Proving the ground-state spin of a ligand-centred triangle of ions of spin 3/2, 1/2 and 1/2, with a hole as the crystal field varies

The cluster has seven orbitals and eight electrons, with model parameters in eV:
- ion A: orbitals d₁, d₂ and d₃ at ε = −8.8; U = 5, J = 0.8
- ions B and C: orbital d₁ at ε = −2; U = 5
- ligand L: orbitals x and y at ε = 0; no interaction
Each atom has Σ εᵢnᵢ + U Σ nᵢ↑nᵢ↓, plus Kanamori's (U − 5J/2)nᵢnⱼ − 2J Sᵢ·Sⱼ + J(c†ᵢ↑c†ᵢ↓cⱼ↓cⱼ↑ + h.c.) for each pair of its orbitals. The hopping −t Σσ (c†ᵢσ cⱼσ + h.c.) has t = 1.5 for A(d₁)–L(x); t = −0.75 for B(d₁)–L(x) and C(d₁)–L(x); t = 1.3 for B(d₁)–L(y); t = −1.3 for C(d₁)–L(y).

Let H(λ) be this Hamiltonian with λ eV added to the levels of A(d₁), B(d₁) and C(d₁). E(S) is the finite model's lowest energy with eight electrons and total spin S. Which spin is lowest at each point of 2 ≤ λ ≤ 5?

Lower bounds are rounded down, intervals where the spin is proved are rounded inwards, and those that contain a crossing outwards. Percentages come from the printed intervals.

Values on a grid prove nothing in between, but each E is a minimum of functions linear in λ, and so is concave. It therefore lies above the chord through any two lower bounds, between their points, and below the straight line ⟨H(λ)⟩ of any one trial state, whose slope is that state's occupation of the raised orbitals. The lower bounds below come from verified Cholesky factorizations (the numbers of multiplets are 490 for S = 0 and 588 for S = 1; 1.1 s in all), and the lines from the lowest state at each point, rounded upwards.

λ | E(0) ≥ | line above E(0) | E(1) ≥ | line above E(1) | other spins ≥
2 | −19.9406 | −23.9372 + 1.9984λ | −20.2996 | −25.93 + 2.8153λ | −20.0764
3 | −18.0644 | −23.3488 + 1.7616λ | −18.1371 | −23.5127 + 1.792λ | −17.4177
3.5 | −17.2093 | −23.0217 + 1.6607λ | −17.2684 | −23.1653 + 1.6849λ | −16.1474
3.7 | −16.9361 | −19.8706 + 0.7932λ | −16.9354 | −23.0247 + 1.6458λ | −15.6492
5 | −16.0909 | −18.7253 + 0.527λ | −14.9379 | −22.1431 + 1.4411λ | −12.5303

The lines above E(0) from λ = 3.7 and 5 meet at λ ≈ 4.3024, at a height of −16.4579. The nearest rival chord, under E(1), is at −16.0098 there and clears both ends too, so S = 0 on that whole interval. Between λ = 3.5 and 3.7, the chord under E(0) minus the line −23.1653 + 1.6849λ above E(1) goes from 0.05885 to −0.00493, which gives S = 1 from 3.5 up to 3.684. The points were chosen one at a time, each near the middle of a long stretch that was still open. Using every interval's chords and the lines from its two ends, they decide this much:

point added | proved | share of the range left open
2 and 5 | S = 1 on (2, 2.23); S = 0 on (4.09, 5) | 62%
3 | S = 1 on (2, 3.08); S = 0 on (3.93, 5) | 28%
3.5 | S = 1 on (2, 3.56); S = 0 on (3.88, 5) | 11%
3.7 | S = 1 on (2, 3.6969); S = 0 on (3.6996, 5) | 0.090%

The triplet and the singlet cross somewhere in 3.6969 ≤ λ ≤ 3.6996. At λ = 3.7 their lines' slopes are 1.6458 and 0.7932, so raising λ favours the singlet.